Intermediate Hamiltonians for the Gaussian-screened Coulomb potential

In the continuum in three dimensions, H = −½∇² + V(r) in atomic units, with V(r) = −e^(−0.001r²)/r. Bound the lowest level E with ℓ = 2 and with ℓ = 3, by splitting off a solvable Coulomb Hamiltonian H₀ and projecting the rest on N functions. Errors, in brackets, are relative to the binding energy.

Bounds are rounded outwards (lower ones down, upper ones up), and the Sturmians' κ and Z in the safe direction. Errors come from the printed numbers.

Write H = H₀ + W with W > 0. By Cauchy–Schwarz, W ≥ Σ|i⟩(B⁻¹)ᵢⱼ⟨j| for any N functions, where Bᵢⱼ = ⟨i|1/W|j⟩. Bazley takes H₀'s lowest eigenstates, so the levels are bounded below by those of an N×N matrix, but capped at the first level of H₀ that is left out. Ritz's upper bound uses ⟨i|W|j⟩ in place of B⁻¹. Integrals and eigenvalues are enclosed in interval arithmetic, and errors are measured from the middle of a validated node count's interval. The tables give that matrix's lowest eigenvalue, the cap, and the resulting bounds.

For ℓ = 2, −0.046140490 < E < −0.046140489, and the next level is between −0.0158896 and −0.0158895. The base potential −1.05/r leaves W = 1.05/r − e^(−0.001r²)/r. H₀'s levels begin −49/800, −441/12800 and −0.02205, and its first two reduced radial functions are r³e^(−7r/20) and (1 − 7r/80)r³e^(−21r/80). In the first, ⟨1/W⟩ ≈ 66.5083, whose inverse 0.0150357 replaces ⟨W⟩ ≈ 0.0151496. For N = 2, with normalized functions, B ≈ [[66.5083, 3.76958], [3.76958, 54.2091]] and B⁻¹ ≈ [[0.0150952, −0.00104969], [−0.00104969, 0.0185201]].
N | matrix's lowest | cap | lower | Ritz | lower, next level
1 | −0.0462143 | −441/12800 | −0.046215 (0.16%) | −0.046100 (0.088%) | −0.0345 (117%)
2 | −0.0461912 | −0.02205 | −0.046192 (0.11%) | −0.0461324 (0.018%) | −0.0221 (39%)
3 | −0.0461874 | −49/3200 | −0.046188 (0.10%) | −0.0461351 (0.012%) | −0.015944 (0.34%)
4 | −0.0461866 | −9/800 | −0.046187 (0.10%) | −0.0461356 (0.011%) | −0.015943 (0.34%)
6 | −0.0461862 | −49/7200 | −0.046187 (0.10%) | −0.0461357 (0.010%) | −0.015936 (0.29%)

The deeper base −2.7/r, tuned for N = 6, has the levels −0.405, −729/3200 and −0.1458. In its lowest state, ⟨1/W⟩ ≈ 2.258733, whose inverse 0.442726 replaces ⟨W⟩ ≈ 0.513846. For N = 2, with normalized functions, B ≈ [[2.25873, −0.702151], [−0.702151, 4.36937]] and B⁻¹ ≈ [[0.466006, 0.0748864], [0.0748864, 0.240900]].
N | matrix's lowest | cap | lower | Ritz | lower, next level
1 | 0.03773 | −729/3200 | −0.228 (394%) | 0.109 (336%) | −0.228 (1330%)
2 | −0.04158 | −0.1458 | −0.1458 (216%) | −0.0387 (16%) | −0.146 (819%)
3 | −0.0461303 | −81/800 | −0.1013 (120%) | −0.046066 (0.16%) | −0.1013 (538%)
4 | −0.0461547 | −729/9800 | −0.0744 (61%) | −0.046122 (0.040%) | −0.0744 (368%)
6 | −0.0461547 | −0.045 | −0.046155 (0.031%) | −0.046122 (0.040%) | −0.0450 (183%)
The cap sets the lower bound on E at N = 1, 2, 3 and 4.

Bound Coulomb states are not complete, but the Sturmians Sₙ, which are r³ e^(−κr) times Laguerre polynomials orthonormal in the weight 1/r, are. With a base −Z/r, they make H₀ + ½κ² diagonal, with entries κ(n + 3) − Z for n = 0, 1, …. Projecting W on Sₙ/r then proves E ≥ −½κ² if that diagonal plus B⁻¹ is positive, and no omitted entry is negative. Any Z ≥ 1 keeps W positive, and Z is taken about as large as the omitted entries allow. The Ritz column uses its own κ, at which −½κ² is its result. For N = 1, κ = 0.30393 and Z = 1.21 give the entries −0.29821 and 0.00572, and B⁻¹ ≈ 0.298234 lifts the first to 0.000024. For N = 2, κ = 0.3037833 and Z = 1.51 give the entries −0.5986501, −0.2948668 and 0.0089165. Then B ≈ [[1.652625066, 0.1833211547], [0.1833211547, 1.503289184]], and the sum [[0.014745357, −0.074801552], [−0.074801552, 0.37946301]] has determinant 4.5×10⁻⁸.
N | κ | Z | lower | Sturmian Ritz | time
1 | 0.30393 | 1.21 | −0.046187 (0.10%) | −0.0442 (4.2%) | 60 ms
2 | 0.3037833 | 1.51 | −0.0461422 (0.0037%) | −0.046115 (0.055%) | 0.2 s
3 | 0.30377842 | 1.82 | −0.04614067 (0.00039%) | −0.0461381 (0.0052%) | 0.3 s
From below, two Sturmians beat the best result with six bound states.

For ℓ = 3, −0.0171709794 < E < −0.0171709793, and the next level is between −0.002033 and −0.002032. With the base −1.05/r, H₀'s levels begin −441/12800, −0.02205 and −49/3200, and its first two reduced radial functions are r⁴e^(−21r/80) and (1 − 21r/400)r⁴e^(−21r/100). In the first, ⟨1/W⟩ ≈ 57.8270, whose inverse 0.01729296 replaces ⟨W⟩ ≈ 0.0175459. For N = 2, with normalized functions, B ≈ [[57.8270, 5.06392], [5.06392, 50.8170]] and B⁻¹ ≈ [[0.0174452, −0.00173842], [−0.00173842, 0.0198517]].
N | matrix's lowest | cap | lower | Ritz | lower, next level
1 | −0.0171602 | −0.02205 | −0.0221 (29%) | −0.01690 (1.6%) | −0.0221 (987%)
2 | −0.0172093 | −49/3200 | −0.017210 (0.23%) | −0.017082 (0.52%) | −0.0154 (658%)
3 | −0.0172047 | −9/800 | −0.017205 (0.20%) | −0.017125 (0.27%) | −0.01125 (454%)
4 | −0.0171996 | −441/51200 | −0.017200 (0.17%) | −0.017141 (0.17%) | −0.00862 (324%)
6 | −0.0171938 | −0.0055125 | −0.017194 (0.13%) | −0.017152 (0.11%) | −0.00552 (172%)
The cap sets the lower bound on E at N = 1.

The deeper base −1.1/r, tuned for N = 6, has the levels −121/3200, −0.0242 and −121/7200. In its lowest state, ⟨1/W⟩ ≈ 48.447631, whose inverse 0.020640844 replaces ⟨W⟩ ≈ 0.0206996. For N = 2, with normalized functions, B ≈ [[48.44763, 1.829705], [1.829705, 45.25076]] and B⁻¹ ≈ [[0.0206724, −0.000835885], [−0.000835885, 0.0221329]].
N | matrix's lowest | cap | lower | Ritz | lower, next level
1 | −0.017171656 | −0.0242 | −0.0242 (41%) | −0.017112 (0.34%) | −0.0242 (1090%)
2 | −0.0171863 | −121/7200 | −0.017187 (0.093%) | −0.017156 (0.087%) | −0.0169 (731%)
3 | −0.0171862 | −121/9800 | −0.017187 (0.093%) | −0.0171645 (0.038%) | −0.0124 (510%)
4 | −0.0171857 | −121/12800 | −0.017186 (0.087%) | −0.0171663 (0.027%) | −0.00946 (365%)
6 | −0.0171854 | −0.00605 | −0.017186 (0.087%) | −0.0171671 (0.023%) | −0.00605 (198%)
The cap sets the lower bound on E at N = 1.

With Sturmians, the entries are κ(n + 4) − Z. For N = 1, κ = 0.21 and Z = 1.05 give the entries −0.21 and 0, and B⁻¹ ≈ 0.284367 lifts the first to 0.074. For N = 2, κ = 0.18622 and Z = 1.11 give the entries −0.36512, −0.1789 and 0.00732. Then B ≈ [[2.4526268, 0.94642904], [0.94642904, 2.4574246]], and the sum [[0.1137778, −0.1844381], [−0.1844381, 0.2990628]] has determinant 9.3×10⁻⁶.
N | κ | Z | lower | Sturmian Ritz | time
1 | 0.21 | 1.05 | −0.0221 (29%) | none found | 50 ms
2 | 0.18622 | 1.11 | −0.01734 (0.98%) | −0.0146 (15%) | 0.2 s
3 | 0.185368 | 1.29 | −0.0171807 (0.057%) | −0.01685 (1.9%) | 0.3 s
4 | 0.1853187 | 1.48 | −0.01717152 (0.0031%) | −0.017145 (0.15%) | 0.5 s
6 | 0.18531619 | 1.85 | −0.017171046 (0.00039%) | −0.01717028 (0.0041%) | 0.7 s
From below, three Sturmians beat the best result with six bound states.